Density-matrix bounds for HBeCH₃ as the orbital space grows

The model geometry is C3v, with these bond lengths in Å: Be–C 1.68; Be–H1 1.34; C–H2, C–H3, C–H4 1.10. Angles: C–Be–H1 180°, H2–C–Be 112°. H(M) is the Coulomb Hamiltonian of 10 electrons in the 5 highest filled orbitals of restricted Hartree–Fock/def2-SVP and the first M − 5 of their MP2 natural virtual orbitals, with 2 inner orbitals (2 a′) kept full. This finite model is defined by its integrals in double precision, and its lower bounds say nothing about the continuum.

Orbitals (Cs labels; main atomic weights; outer means beyond the valence shells):
1 (a′): σ(Be–C, C–H); C 2s 54%, H2/H3/H4 1s 41%
2 (a′): σ(C–H2); C 2p 56%, H2 1s 29%
3 (a″): σ(C–H3, C–H4); C 2p 56%, H3/H4 1s 44%
4 (a′): σ(Be–C, Be–H1); H1 1s 45%, Be 2s 34%
5 (a′): σ(Be–C, Be–H1); C 2p 55%, H1 1s 26%
6 (a′): σ*(Be–C, Be–H1); Be 2s 41%, C 2p 21%, non-valence 13%
7 (a′): σ*(C–H2); C 2p 41%, H2 1s 35%
8 (a″): σ*(C–H3, C–H4); H3/H4 1s 53%, C 2p 41%
9 (a′): σ*(Be–C, C–H); H2/H3/H4 1s 44%, C 2s 40%
10 (a′), 11 (a″): partly outer

E(M) is its lowest singlet eigenvalue, in millihartree (mEh) from the Hartree–Fock determinant Φ, at −54.7750 hartree. How tight are the lower bounds at M = 6, 8, 9 and 11, and does a bound for one space hold in the next?

Energy bounds are rounded outwards (lower ones down, upper ones up), and the tabulated MP2, CCSD and CCSD(T) energies towards E. The gaps and percentages that follow come from the printed numbers, and are rounded up where marked ≤.

⟨H⟩ is linear in the one- and two-electron density matrices (the moments), so its minimum under conditions that every state obeys is a lower bound, here certified in interval arithmetic. The minimizing moments are called the optimum. With annihilators a, occupations n = a†a and their total N, ⟨B†B⟩ ≥ 0 for any linear combination B of monomials aa (D), a†a† (Q) or a†a (G). For aaa (T1) or a†aa (T2), the three-electron terms cancel in ⟨B†B + BB†⟩ ≥ 0. The moments are spin-invariant, and obey the sum rules ⟨X(N − 10)⟩ = ⟨XS_z⟩ = 0 for X = 1 or a†a.

The MP2 occupations of orbitals 6 to 11 are 0.018, 0.017, 0.017, 0.013, 0.0099, 0.0099. Full CI gives the trial states Ψ, which are numerically exact.
M | determinants | totally symmetric singlet functions | distinct moments | E ≤
6 | C(6,5)² = 36 | 16 | 237 | −8.5628
8 | C(8,5)² = 3,136 | 616 | 616 | −44.2490
9 | C(9,5)² = 15,876 | 2,744 | 990 | −74.924
11 | C(11,5)² = 213,444 | 30,744 | 2,041 | −97.86

Lower bounds, each with its gap over the correlation energy −E(M) and its seconds (– was not run):
M | DQ | DQG | DQG+T1 | DQG+T1+T2
6 | −8.5629 (≤ 0.0012%, 0.09) | −8.5629 (≤ 0.0012%, 0.2) | −8.5629 (≤ 0.0012%, 0.3) | −8.5629 (≤ 0.0012%, 1.2)
8 | −201.5 (355%, 0.4) | −47.58 (7.5%, 0.9) | −45.488 (2.8%, 1.8) | −44.3231 (0.17%, 12)
9 | −447 (497%, 0.9) | −88.17 (18%, 1.6) | −78.21 (4.4%, 3.4) | −75.160 (0.31%, 28)
11 | −867 (786%, 4.1) | −123.9 (27%, 6.7) | −108.13 (10%, 17) | –
At M = 6 there are only two holes, for which Q is exact.

At M = 8 (moments are uncertified), the DQG optimum violates T1, for example on orbitals 2 [σ(C–H2)], 3 [σ(C–H3, C–H4)], 7 [σ*(C–H2)] and 8 [σ*(C–H3, C–H4)]. Take B₁ = a₈↑a₃↓a₂↑ and B₂ = a₇↑a₂↓a₂↑ (braces are anticommutators).
rounded mean of | Ψ | DQG
{B₁†, B₁} = n₂↑n₃↓n₈↑ + (1−n₂↑)(1−n₃↓)(1−n₈↑) = 1 − n₂↑ − n₃↓ − n₈↑ + n₂↑n₃↓ + n₂↑n₈↑ + n₃↓n₈↑ | 0.00407 | 0.00296
{B₂†, B₂} = n₂↑n₂↓n₇↑ + (1−n₂↑)(1−n₂↓)(1−n₇↑) | 0.00105 | −0.00005
{B₁†, B₂} = [n₂↑ + (1−n₂↑)]a†₃↓a†₈↑a₇↑a₂↓ = a†₃↓a†₈↑a₇↑a₂↓ | 0.00095 | 0.00111
The last column's −0.00005 for B₂ is already impossible, and the cross term makes it worse. For B = B₁ − 2B₂, ⟨B†B + BB†⟩ = 0.00296 − 4×0.00005 − 4×0.00111 = −0.00168, against 0.00447 in Ψ. Alone, this 2×2 block gains next to nothing.

At M = 8, the DQG optimum violates T2, for example on orbitals 2 [σ(C–H2)], 4, 5 [σ(Be–C, Be–H1)] and 6 [σ*(Be–C, Be–H1)]. Take B₁ = a†₂↓a₆↑a₄↑ and B₂ = a†₂↓a₆↑a₅↑.
rounded mean of | Ψ | DQG
{B₁†, B₁} = (1−n₂↓)n₄↑n₆↑ + n₂↓(1−n₄↑)(1−n₆↑) = n₂↓ − n₂↓n₄↑ − n₂↓n₆↑ + n₄↑n₆↑ | 0.0011 | 0.0015
{B₂†, B₂} = (1−n₂↓)n₅↑n₆↑ + n₂↓(1−n₅↑)(1−n₆↑) | 0.0008 | 0.0002
{B₁†, B₂} = [(1−n₂↓)n₆↑ − n₂↓(1−n₆↑)]a†₄↑a₅↑ = −(n₂↓ − n₆↑)a†₄↑a₅↑ | −0.0002 | −0.0010
In the last column the cross term's size exceeds the Cauchy–Schwarz limit √(0.0015×0.0002) = 0.0005. For B = B₁ + 2B₂, ⟨B†B + BB†⟩ = 0.0015 + 4×0.0002 − 4×0.0010 = −0.0017, against 0.0035 in Ψ. Alone, this 2×2 block gains next to nothing.

At M = 9, the DQG optimum violates T1, for example on orbitals 1 [σ(Be–C, C–H)], 2 [σ(C–H2)] and 7 [σ*(C–H2)]. Take B₁ = a₂↑a₁↓a₁↑ and B₂ = a₇↓a₇↑a₂↑.
rounded mean of | Ψ | DQG
{B₁†, B₁} = n₁↑n₁↓n₂↑ + (1−n₁↑)(1−n₁↓)(1−n₂↑) = 1 − n₁↑ − n₁↓ − n₂↑ + n₁↑n₁↓ + n₁↑n₂↑ + n₁↓n₂↑ | 0.9779 | 0.9846
{B₂†, B₂} = n₂↑n₇↑n₇↓ + (1−n₂↑)(1−n₇↑)(1−n₇↓) | 0.0021 | 0.0011
{B₁†, B₂} = [n₂↑ + (1−n₂↑)]a†₁↑a†₁↓a₇↓a₇↑ = a†₁↑a†₁↓a₇↓a₇↑ | −0.0182 | −0.0474
In the last column the cross term's size exceeds the Cauchy–Schwarz limit √(0.9846×0.0011) = 0.0329. For B = B₁ + 15B₂, ⟨B†B + BB†⟩ = 0.9846 + 225×0.0011 − 30×0.0474 = −0.1899, against 0.9044 in Ψ. Alone, this 2×2 block gives E ≥ −88.14, closing 0.2% of the gap.

At M = 9, the DQG optimum violates T2, for example on orbitals 1 [σ(Be–C, C–H)], 2 [σ(C–H2)], 3 [σ(C–H3, C–H4)], 8 [σ*(C–H3, C–H4)] and 9 [σ*(Be–C, C–H)]. Take B₁ = a†₉↓a₈↑a₂↑ and B₂ = a†₁↓a₃↑a₂↑.
rounded mean of | Ψ | DQG
{B₁†, B₁} = n₂↑n₈↑(1−n₉↓) + (1−n₂↑)(1−n₈↑)n₉↓ = n₉↓ + n₂↑n₈↑ − n₂↑n₉↓ − n₈↑n₉↓ | 0.0097 | 0.0092
{B₂†, B₂} = (1−n₁↓)n₂↑n₃↑ + n₁↓(1−n₂↑)(1−n₃↑) | 0.0042 | 0.0000
{B₁†, B₂} = [n₂↑ + (1−n₂↑)]a†₁↓a†₈↑a₉↓a₃↑ = a†₁↓a†₈↑a₉↓a₃↑ | −0.0028 | −0.0030
In the last column B₂ has a mean square of about zero, which by Cauchy–Schwarz leaves no room for such a cross term. For B = B₁ + 2B₂, ⟨B†B + BB†⟩ = 0.0092 + 4×0.0000 − 4×0.0030 = −0.0028, against 0.0153 in Ψ. Alone, this 2×2 block gains next to nothing.

The best bounds enclose the fall in E at each step. The last two columns name the first trial state that lies below the smaller space's lower bound.
step | at least | at most | undercuts DQG | undercuts DQ
6 → 8 | −8.5629 − (−44.2490) = 35.6861 | −8.5628 − (−44.3231) = 35.7603 | M = 8 | M = 8
8 → 9 | −44.3231 − (−74.924) = 30.6009 | −44.2490 − (−75.160) = 30.911 | M = 9 | none here
9 → 11 | −75.160 − (−97.86) = 22.7 | −74.924 − (−108.13) = 33.206 | M = 11 | none here
So a bound does not carry over: the best one for M = 6, 8 or 9 is provably false in the next space.

Floating-point approximations, and the side of E(M) on which the bounds put them:
M | MP2 | CCSD | CCSD(T)
6 | −6.1 above | −8.5628 undecided | −8.5628 undecided
8 | −36.6 above | −44.051 above | −44.176 above
9 | −60.4 above | −74.52 above | −74.746 above
11 | −82.2 above | −97.12 above | −97.57 above
With all 36 virtual orbitals, MP2 gives −185.0.